A few dressed operators in place of all of T1 and T2: 7 electrons in 6 orbitals of the radical [CH]=CN with its C1–C2 bond stretched to 1.45 Å

The radical C₂H₄N (SMILES [CH]=CN, with its heavy atoms numbered from the left), with its C1–C2 bond stretched from 1.30 to 1.45 Å. Bond lengths in Å: C1–H4 1.06. We keep 7 electrons in 6 localized ROHF/cc-pVDZ orbitals of the doublet, and freeze the other 16. Filled in the mean field: 1 = σ(C1–H4), 2 = sp(N), 3 = π(C1–C2). Half filled: 4 = sp(C1). Empty: 5 = π*(C1–C2), 6 = σ*(C1–H4).

H = Σ h_pq E_pq + ½ Σ (pq|rs)(E_pq E_rs − δ_qr E_ps), where E_pq = a_p†a_q + b_p†b_q, and a and b annihilate up and down electrons. Our bounds are for this finite model, defined by these rounded integrals, with h_pq = h_qp, (pq|rs) = (qp|rs) = (rs|pq) and all others zero. Repulsion integrals under 8 were replaced by their mean field. All energies are in millihartree.
h11 = −2963, h22 = −2199, h33 = −2389, h44 = −2492, h55 = −2158, h66 = −1994, h12 = −1, h13 = 2, h14 = −6, h16 = −275, h23 = −19, h24 = −35, h25 = 71, h34 = 2, h35 = −210, h45 = −15, h46 = 35, h56 = 10
(11|11) = 702, (11|22) = 181, (11|33) = 373, (11|44) = 470, (11|55) = 365, (11|66) = 646, (22|22) = 668, (22|33) = 247, (22|44) = 199, (22|55) = 304, (22|66) = 180, (33|33) = 438, (33|44) = 404, (33|55) = 439, (33|66) = 368, (44|44) = 580, (44|55) = 394, (44|66) = 459, (55|55) = 477, (55|66) = 360, (66|66) = 652
(13|13) = 25, (14|14) = 49, (15|15) = 28, (16|16) = 145, (23|23) = 8, (25|25) = 37, (34|34) = 19, (35|35) = 129, (36|36) = 13, (45|45) = 20, (46|46) = 33, (56|56) = 16
(11|14) = −25, (11|16) = 25, (11|23) = −25, (11|24) = 10, (11|25) = −38, (11|35) = 122, (11|45) = 8, (11|46) = 28, (22|14) = −8, (22|16) = 16, (22|23) = 12, (22|24) = −15, (22|25) = 99, (22|35) = −56, (22|46) = −10, (33|16) = 72, (33|24) = 8, (33|25) = −41, (33|35) = 12, (33|46) = −23, (44|14) = 47, (44|16) = 94, (44|23) = −22, (44|24) = 14, (44|25) = −39, (44|35) = 101, (44|45) = 8, (44|46) = −13, (55|14) = 9, (55|16) = 75, (55|25) = −35, (55|35) = −25, (55|46) = −19, (66|14) = −30, (66|23) = −23, (66|24) = 10, (66|25) = −37, (66|35) = 112, (66|46) = 21
(13|15) = 26, (13|36) = 14, (13|45) = 9, (13|56) = 17, (14|16) = 25, (14|35) = 9, (14|46) = 13, (15|34) = 8, (15|36) = 15, (15|45) = 11, (15|56) = 18, (16|25) = −11, (16|35) = 35, (16|46) = −30, (23|35) = −28, (34|45) = 17, (36|56) = 14

Can we bound the energy E of the lowest doublet to within 2 with a few well-chosen sums of cubic operators? The variational 2-RDM (two-electron reduced density matrix) lower bound, or bootstrap, is a semidefinite program. Its unknowns are the one- and two-body moments (expectation values), and it minimizes ⟨H⟩ under conditions that the true state meets. The moments that it finds, the minimizer, need not be those of any state. They can be taken real, and averaged over spin rotations. For an open shell, averaging over rotations makes the program smaller but the bound weaker. We start with the sum rules ⟨N⟩ = 7, ⟨E_pq N⟩ = 7⟨E_pq⟩ and ⟨S²⟩ = ¾, and with ⟨O†O⟩ ≥ 0 for every O that removes two electrons (the P condition), adds two (Q) or moves one (G). The three-index conditions T1 and T2 are large, so we impose them only on a few chosen operators, such as eigenvectors of their matrices at the current minimizer. Each can give a separate inequality, or a row of a small matrix, which covers their combinations too. At each step we try further conditions, shortlist them by their results, and from that list keep the cheapest that meets the target, or else the cheapest that gains at least two thirds as much as the best.

For orbital 1, say, α1 = a1†a1, β1 = b1†b1, α1′ = 1 − α1, n1 = E11, m1 = 2 − n1, q1 = n1 − 1, S1 is its spin, and z1, s1 and d1 project on zero, single and double occupation. A configuration lists the number of electrons in each orbital. The upper bound comes from a truncated configuration-interaction (CI) trial state, here CISD (up to two electrons moved from 222100), at −10615.89. Its main configurations, with their weights rounded down, are 222100 93.5%, 220120 3.9%, 221110 1.2%, 022102 0.53%, 121111 0.18%, 211120 0.10%. We build several such states with the help of full CI, which is affordable here, and pick one with a small error. Full CI also guides the search, by showing how much is left to gain. Numbers are computed in floating point unless they are called proved. Proved bounds are rounded outwards. Unproved energies and gains can be off by 1 in their last digit, as we round them so that they add up. Working uses the printed numbers, an expectation value given without working uses the unrounded moments, and a 0 may be a small number rounded.

Step 1. P, Q and G give −10623.16, which leaves a gap of 7.27. We show a few of the moments, rounded, in units of 10⁻⁴. We mostly pick ones that differ a lot from the trial state's, or that a test below depends on.
moment | meaning | trial state | minimizer
m3 | holes in π(C1–C2) | 958 | 1152
n5 | electrons in π*(C1–C2) | 991 | 1163
m3n5 | holes in π(C1–C2) times electrons in π*(C1–C2) | 1767 | 2137
S3·S4 | spin correlation of π(C1–C2) and sp(C1) | −35 | 14
E53² | a pair from π(C1–C2) to π*(C1–C2) | −3867 | −4144
E61² | a pair from σ(C1–H4) to σ*(C1–H4) | −1421 | −1702
E43E54 | electrons from π(C1–C2) to sp(C1) and from sp(C1) to π*(C1–C2) | −1426 | −2031
Against the trial state, the minimizer changes the terms of H that move no electrons by +12.0. Among the others, it saves most on moving a pair from σ(C1–H4) to σ*(C1–H4) (−4.1), then a pair from π(C1–C2) to π*(C1–C2) (−3.6), then an electron from π(C1–C2) to π*(C1–C2) (−3.3).

Erdahl's T1 condition is ⟨O†O + OO†⟩ ≥ 0 for any sum O of products of three annihilators. The three-body terms cancel. T2 is like T1, but for products of a creator followed by two annihilators.
We count one eigenvector for each spin multiplet, and mark the quartets with a star. T1's lowest eigenvalues are −174, −53, −51, −39, −34, −33, −30, −26, −21, −18*. T2's lowest eigenvalues are −252, −178, −172, −94*, −85, −84, −70, −66, −64, −58. The lowest eigenvector of T2 begins 0.63 a5†b5a4 − 0.43 a3†a4b3 − 0.32 a5†a5b4 + 0.31 b5†b5b4 + 0.22 a3†b4a3. These terms carry 83% of its weight, and on their own give ⟨O†O + OO†⟩ = 561, so the small terms are what makes it negative.

To find the numbered tests, we scan thousands of simple three-index inequalities at the minimizer, and pick a few that it breaks, favouring short ones with a large estimated gain.

(1) This tests the amplitude for moving an electron from π(C1–C2) to π*(C1–C2) with the T1 operators u = a3b4a5, v = a3b3a4 and w = a4a5b5, writing (u,v) for ⟨u†v + vu†⟩.
(u,u) = ⟨α3β4α5 + α3′β4′α5′⟩ = ⟨¼ m3 + ¼ n5 − ¼ m3q4 − ¼ m3n5 + ¼ q4n5 − ⅓ S3·S4 + ⅓ S3·S5 − ⅓ S4·S5⟩ = ¼(1152) + ¼(1163) − ¼(61) − ¼(2137) + ¼(31) − ⅓(14) + ⅓(17) − ⅓(−70) ≈ 61
(v,v) = ⟨α3β3α4 + α3′β3′α4′⟩ = ⟨½ − ½ m3 + ½ q4 + z3 − ½ m3q4⟩ = 5000 − ½(1152) + ½(42) + 506 − ½(61) = 4920.5
(w,w) = ⟨α4α5β5 + α4′α5′β5′⟩ = ⟨½ − ½ q4 − ½ n5 + d5 + ½ q4n5⟩ = 5000 − ½(42) − ½(1163) + 527 + ½(31) = 4940
(u,v) = ⟨a5†b4†b3a4⟩ = ⟨⅙ E53 + ⅙ E53q4 + ⅓ E43E54⟩ = ⅙(−354) + ⅙(−23) + ⅓(−2031) ≈ −740
(u,w) = ⟨−a4†b5†b4a3⟩ = ⟨−⅙ E53 − ⅙ E53q4 − ⅓ E43E54⟩ = −⅙(−354) − ⅙(−23) − ⅓(−2031) ≈ 740
(v,w) = ⟨a5†b5†b3a3⟩ = ⟨½ E53²⟩ = ½(−4144) = −2072
For O = 10u + v − w, (O,O) = 100(61) + 4920.5 + 4940 + 20(−740) − 20(740) − 2(−2072) = −9495.5, which is impossible. The trial state gives 2104. Mixing in 9495.5/11599.5 ≈ 82% of the trial state would repair it, so alone it can close at most that much of the gap.

T2′ extends T2 by letting each of its two squares add its own single annihilators, on any of the same orbitals, to O. Three sets in braces give the orbitals for each of O's three factors. Eigenvectors halfway to the trial state are taken at the mean of its moments and the minimizer's.
A condition's cost is its number of Lagrange multipliers: one for an equation or inequality, and r(r + 1)/2 for each spin block with r rows, which makes 2034 for P, Q and G. Its gain is the rise in the bound when we add it and solve again.
To search for good orbitals for a type of condition, we estimate the gains of many choices, solve with up to three of the most promising, and list the best. Other candidates may just take the orbitals of a numbered test. In all we solve with 13 conditions, and list 11.
condition | cost | gain
(1) alone | 1 | 0.93
8 lowest T1 eigenvectors as separate inequalities | 8 | 1.63
8 lowest T2 eigenvectors as separate inequalities | 8 | 1.82
16 lowest T1 eigenvectors as separate inequalities | 16 | 1.66
8 lowest T2 eigenvectors as one matrix | 29 | 1.97
8 lowest T2 eigenvectors halfway to the trial state as one matrix | 29 | 2.56
8 lowest T1 eigenvectors as one matrix | 36 | 2.53
8 lowest T1 eigenvectors halfway to the trial state as one matrix | 36 | 3.02
16 lowest T2 eigenvectors as one matrix | 121 | 2.58
T2 on {3,5}†{4}{2,3,4,5} | 126 | 1.29
T2′ on the commutators [H, a_p] | 171 | 0.00
We keep the 8 lowest T2 eigenvectors halfway to the trial state as one matrix, and the gap falls to 4.71.

Step 2.
moment | meaning | trial state | minimizer
s4 | sp(C1) singly occupied | 9986 | 9904
z1 | σ(C1–H4) empty | 59 | 86
S1·S3 | spin correlation of σ(C1–H4) and π(C1–C2) | −16 | −29
S3·S4 | spin correlation of π(C1–C2) and sp(C1) | −35 | 17
E61² | a pair from σ(C1–H4) to σ*(C1–H4) | −1421 | −1636

T1's lowest eigenvalues are −60, −38, −30, −25, −23, −19, −18, −16*, −14, −12. T2's lowest eigenvalues are −65, −57, −52, −44, −43, −41, −39, −36, −34, −33. The lowest eigenvector of T2 begins 0.59 a5†b5a4 − 0.30 a5†a5b4 + 0.29 b5†b5b4 − 0.26 a5†a6b5 + 0.21 b4†b5b3. These terms carry 63% of its weight, and on their own give ⟨O†O + OO†⟩ = 82.

(2) This tests a diagonal element of T2 on σ(C1–H4) and π(C1–C2), with u = b1†a1a3.
(u,u) = ⟨α1β1′α3 + α1′β1α3′⟩ = ⟨½ m1 − z1 + ⅔ S1·S3⟩ = ½(183) − 86 + ⅔(−29) ≈ −13.8, which is impossible. The trial state gives 6.7.

We solve with 12 conditions, and list 10.
condition | cost | gain
lowest T1 eigenvector | 1 | 0.27
T2 on {1}†{1}{3} | 4 | 0.13
8 lowest T1 eigenvectors as separate inequalities | 8 | 0.67
8 lowest T2 eigenvectors as separate inequalities | 8 | 0.69
16 lowest T1 eigenvectors as separate inequalities | 16 | 0.80
8 lowest T1 eigenvectors as one matrix | 29 | 0.96
8 lowest T2 eigenvectors as one matrix | 36 | 0.94
8 lowest T2 eigenvectors halfway to the trial state as one matrix | 36 | 1.16
8 lowest T2 eigenvectors in one matrix with those kept | 121 | 1.18
T2 on {1,3,6}†{1}{4,5,6} | 216 | 0.44
We keep the 16 lowest T1 eigenvectors as separate inequalities, and the gap falls to 3.91.

Step 3.
moment | meaning | trial state | minimizer
d6 | σ*(C1–H4) doubly occupied | 58 | 78
m3n6 | holes in π(C1–C2) times electrons in σ*(C1–H4) | 19 | 119
n5n6 | electrons in π*(C1–C2) times electrons in σ*(C1–H4) | 20 | 126
S3·S6 | spin correlation of π(C1–C2) and σ*(C1–H4) | 2 | 22
E61² | a pair from σ(C1–H4) to σ*(C1–H4) | −1421 | −1613

T1's lowest eigenvalues are −39, −30, −20, −18, −16, −15, −12, −9.7, −9.3*, −7.5. T2's lowest eigenvalues are −46, −42, −38, −37, −36, −35, −33, −32, −29, −26. The lowest eigenvector of T2 begins 0.66 a6†b6a3 − 0.34 a6†a6b3 + 0.31 b6†b6b3 + 0.22 a6†b6a4 + 0.19 a3†a4b3. These terms carry 73% of its weight, and on their own give ⟨O†O + OO†⟩ = −14.

(3) This tests the amplitude for moving two electrons from σ(C1–H4) and π*(C1–C2) to π(C1–C2) and σ*(C1–H4) with the T2 operators u = b6†b3a6 and v = b6†b1a5.
(u,u) = ⟨β3α6β6′ + β3′α6′β6⟩ = ⟨½ n6 − d6 − ⅔ S3·S6⟩ = ½(168) − 78 − ⅔(22) ≈ −8.7, which is already impossible
(v,v) = ⟨β1α5β6′ + β1′α5′β6⟩ = ⟨½ n5 − ¼ m1n5 + ¼ m1n6 − ¼ n5n6 − ⅓ S1·S5 − ⅓ S1·S6 + ⅓ S5·S6⟩ = ½(1090) − ¼(102) + ¼(322) − ¼(126) − ⅓(5) − ⅓(−4) + ⅓(−12) ≈ 564
(u,v) = ⟨a6†b3†b1a5⟩ = ⟨⅓ E31E65 + ⅙ E61E35⟩ = ⅓(−329) + ⅙(186) ≈ −79
For O = 7u + v, (O,O) = 49(−8.7) + 564 + 14(−79) ≈ −968, which is impossible. The trial state gives 298. So alone it can close at most 968/1266 ≈ 76% of the gap.

We solve with 11 conditions, and list 10.
condition | cost | gain
lowest T2 eigenvector | 1 | 0.22
(3) alone | 1 | 0.18
8 lowest T1 eigenvectors as separate inequalities | 8 | 0.30
8 lowest T2 eigenvectors as separate inequalities | 8 | 0.35
16 lowest T1 eigenvectors as separate inequalities | 16 | 0.34
8 lowest T1 eigenvectors as one matrix | 36 | 0.51
8 lowest T2 eigenvectors as one matrix | 36 | 0.52
8 lowest T2 eigenvectors in one matrix with those kept | 121 | 0.68
T1 on {1,6}{5,6}{1,3,4} | 218 | 0.60
8 lowest T1 eigenvectors in one matrix with those kept | 256 | 1.03
We keep the 8 lowest T1 eigenvectors in one matrix with those kept, and the gap falls to 2.88.

Step 4.
moment | meaning | trial state | minimizer
d6 | σ*(C1–H4) doubly occupied | 58 | 70
m3 | holes in π(C1–C2) | 958 | 1048
n5 | electrons in π*(C1–C2) | 991 | 1086
S5·S6 | spin correlation of π*(C1–C2) and σ*(C1–H4) | −14 | −16
E53² | a pair from π(C1–C2) to π*(C1–C2) | −3867 | −4045
Against the trial state, the minimizer changes the terms of H that move no electrons by +4.29. Among the others, it saves most on moving a pair from π(C1–C2) to π*(C1–C2) (−2.30), then a pair from σ(C1–H4) to σ*(C1–H4) (−2.23).

T1's lowest eigenvalues are −15, −12, −8.7, −7.4, −6.8, −6.2, −4.2, −4.0*, −3.3, −3.1. T2's lowest eigenvalues are −23, −21, −18, −16, −15, −13, −13, −12, −12, −11. The lowest eigenvector of T2 begins 0.38 a5†b5a4 + 0.33 a6†b6a4 − 0.27 b3†b6b1 − 0.25 a3†b6a1 − 0.23 a5†a5b4. These terms carry 44% of its weight, and on their own give ⟨O†O + OO†⟩ = 60.

(4) This tests a diagonal element of T2 on π*(C1–C2) and σ*(C1–H4), with u = b6†a5a6.
(u,u) = ⟨α5α6β6′ + α5′α6′β6⟩ = ⟨½ n6 − d6 + ⅔ S5·S6⟩ = ½(154) − 70 + ⅔(−16) ≈ −3.7, which is impossible. The trial state gives 5.2.

We solve with 11 conditions, and list 10.
condition | cost | gain
T2 on {6}†{5}{6} | 4 | 0.02
8 lowest T1 eigenvectors as separate inequalities | 8 | 0.14
8 lowest T2 eigenvectors as separate inequalities | 8 | 0.24
8 lowest T1 eigenvectors as one matrix | 29 | 0.20
8 lowest T1 eigenvectors halfway to the trial state as one matrix | 36 | 0.28
8 lowest T2 eigenvectors as one matrix | 36 | 0.28
8 lowest T2 eigenvectors halfway to the trial state as one matrix | 36 | 0.38
8 lowest T2 eigenvectors in one matrix with those kept | 121 | 0.35
T2 on {1,3,5}†{6}{1,3,6} | 141 | 0.09
8 lowest T1 eigenvectors in one matrix with those kept | 441 | 0.37
We keep the 8 lowest T2 eigenvectors halfway to the trial state as one matrix, and the gap falls to 2.50.

Step 5.
moment | meaning | trial state | minimizer
m3 | holes in π(C1–C2) | 958 | 1040
n5 | electrons in π*(C1–C2) | 991 | 1064
m1n6 | holes in σ(C1–H4) times electrons in σ*(C1–H4) | 256 | 294
E61² | a pair from σ(C1–H4) to σ*(C1–H4) | −1421 | −1561
E41n6 | an electron from σ(C1–H4) to sp(C1), times electrons in σ*(C1–H4) | 27 | 35

T1's lowest eigenvalues are −7.8, −5.7, −5.0, −4.1, −3.7*, −3.4, −3.1, −2.7, −2.4, −2.1*. T2's lowest eigenvalues are −13, −11, −10, −8.9, −8.6, −8.1, −7.8, −7.3*, −7.2, −6.8. The lowest eigenvector of T2 begins 0.39 a5†b5a4 − 0.38 a1†a4b1 − 0.24 a3†a4b3 − 0.23 a1†b4a4 − 0.23 b1†b4b1. These terms carry 46% of its weight, and on their own give ⟨O†O + OO†⟩ = 552.

(5) This tests the amplitude for moving a pair from σ(C1–H4) to π(C1–C2) with the T1 operators u = a1b1a6, v = a1b4a6 and w = a3b3a6.
(u,u) = ⟨α1β1α6 + α1′β1′α6′⟩ = ⟨½ n6 + z1 − ½ m1n6⟩ = ½(158) + 70 − ½(294) = 2
(v,v) = ⟨α1β4α6 + α1′β4′α6′⟩ = ⟨¼ m1 + ¼ n6 − ¼ m1q4 − ¼ m1n6 + ¼ q4n6 − ⅓ S1·S4 + ⅓ S1·S6 − ⅓ S4·S6⟩ = ¼(169) + ¼(158) − ¼(10) − ¼(294) + ¼(−2) − ⅓(−1) + ⅓(−4) − ⅓(−6) = 6.25
(w,w) = ⟨α3β3α6 + α3′β3′α6′⟩ = ⟨½ n6 + z3 − ½ m3n6⟩ = ½(158) + 433 − ½(29) = 497.5
(u,v) = ⟨−b4†b1α1′ + b4†b1α6⟩ = ⟨−½ E41m1 + ⅓ E41n6 + ⅙ E61E46⟩ = −½(12) + ⅓(35) + ⅙(−9) ≈ 4.2
(u,w) = ⟨a3†b3†b1a1⟩ = ⟨½ E31²⟩ = ½(68) = 34
(v,w) = ⟨a1†b4†b3a3⟩ = ⟨½ E13E43⟩ = ½(38) = 19
For O = 17u − 7v − w, (O,O) = 289(2) + 49(6.25) + 497.5 − 238(4.2) − 34(34) + 14(19) ≈ −508, which is impossible. The trial state gives 384. So alone it can close at most 508/892 ≈ 57% of the gap.

condition | cost | gain
(5) alone | 1 | 0.02
8 lowest T1 eigenvectors as separate inequalities | 8 | 0.14
8 lowest T2 eigenvectors as separate inequalities | 8 | 0.12
7 lowest T1 eigenvectors halfway to the trial state as one matrix | 22 | 0.19
8 lowest T1 eigenvectors as one matrix | 29 | 0.21
8 lowest T2 eigenvectors as one matrix | 29 | 0.15
8 lowest T2 eigenvectors halfway to the trial state as one matrix | 29 | 0.20
T2 on {3,5,6}†{6}{1,5,6} | 141 | 0.01
8 lowest T2 eigenvectors in one matrix with those kept | 256 | 0.27
8 lowest T1 eigenvectors in one matrix with those kept | 441 | 0.36
We keep the 8 lowest T2 eigenvectors in one matrix with those kept, and the gap falls to 2.23.

Step 6. The unit is now 10⁻⁵.
moment | meaning | trial state | minimizer
m3 | holes in π(C1–C2) | 9583 | 10525
n5 | electrons in π*(C1–C2) | 9906 | 10814
m1n6 | holes in σ(C1–H4) times electrons in σ*(C1–H4) | 2558 | 2950
E31² | a pair from σ(C1–H4) to π(C1–C2) | 577 | 647
E61² | a pair from σ(C1–H4) to σ*(C1–H4) | −14209 | −15548

T1's lowest eigenvalues are −55, −44, −35, −28, −26, −21, −17, −10, −9.0*, −6.8. T2's lowest eigenvalues are −67, −64, −59, −55, −50, −49, −48, −44, −43, −42. The lowest eigenvector of T2 begins 0.39 a3†b6a1 + 0.36 b3†b6b1 − 0.31 a1†b1a1 + 0.25 b6†b6b1 + 0.24 a6†a6b1. These terms carry 50% of its weight, and on their own give ⟨O†O + OO†⟩ = 9759.

(6) This tests the amplitude for moving a pair from σ(C1–H4) to π(C1–C2) with the T1 operators u = a1b1a6, v = a1a6b6 and w = a3b3a6.
(u,u) = ⟨α1β1α6 + α1′β1′α6′⟩ = ⟨½ n6 + z1 − ½ m1n6⟩ = ½(1611) + 675 − ½(2950) = 5.5
(v,v) = ⟨α1α6β6 + α1′α6′β6′⟩ = ⟨½ m1 + d6 − ½ m1n6⟩ = ½(1714) + 686 − ½(2950) = 68
(w,w) = ⟨α3β3α6 + α3′β3′α6′⟩ = ⟨½ n6 + z3 − ½ m3n6⟩ = ½(1611) + 4311 − ½(312) = 4960.5
(u,v) = ⟨b6†b1α1′ − b6†b1α6⟩ = ⟨−½ E61n6 + ½ E61m1⟩ = −½(−3) + ½(36) = 19.5
(u,w) = ⟨a3†b3†b1a1⟩ = ⟨½ E31²⟩ = ½(647) = 323.5
(v,w) = ⟨−a1†b6†b3a3⟩ = ⟨−½ E13E63⟩ = −½(−17) = 8.5
For O = 14u − 3v − w, (O,O) = 196(5.5) + 9(68) + 4960.5 − 84(19.5) − 28(323.5) + 6(8.5) = −3994.5, which is impossible. The trial state gives 3256.

condition | cost | gain
lowest T2 eigenvector | 1 | 0.07
(6) with any coefficients | 6 | 0.03
8 lowest T1 eigenvectors as separate inequalities | 8 | 0.13
8 lowest T2 eigenvectors as separate inequalities | 8 | 0.09
6 lowest T1 eigenvectors halfway to the trial state as one matrix | 21 | 0.17
8 lowest T1 eigenvectors as one matrix | 36 | 0.21
8 lowest T2 eigenvectors as one matrix | 36 | 0.12
8 lowest T1 eigenvectors in one matrix with those kept | 468 | 0.29
8 lowest T2 eigenvectors in one matrix with those kept | 468 | 0.24
We keep the 8 lowest T1 eigenvectors in one matrix with those kept, and the gap falls to 1.94.

These six additions cost 1061, and meet the target. Leaving out each addition in turn would lose 0.00, 0.00, 0.00, 0.00, 0.28 and 0.29. So step 3's addition, the costliest that the target can spare, could now be dropped, which would save 256 and leave a gap of 1.94. For comparison, P, Q and G would leave 2.11 with all of T1 at a cost of 2695, or 1.24 with all of T2′ at a cost of 30201.

For the member of the multiplet with Sz = S, which S₊ annihilates, instead of the average over rotations, P, Q and G alone would cost 5772 and leave an energy gap of 3.51.

For the conditions that we kept, the Lagrange multipliers write H as a constant plus terms with nonnegative expectation values (a sum-of-squares certificate, too long to print). Rounding them and the trial state, checking in exact arithmetic and rounding the result outwards proves −10617.84 ≤ E ≤ −10615.89.
Evaluating the certificate in the trial state shows where the remaining gap is, rounded so as to add up: 0.11 in P, 0.16 in Q, 0.97 in G, 0.01 in step 3's addition, 0.37 in step 5's addition and 0.32 in step 6's addition. The other conditions have under 0.01 each. Full CI gives −10617.02, so 1.13 of the gap is the trial state's own error.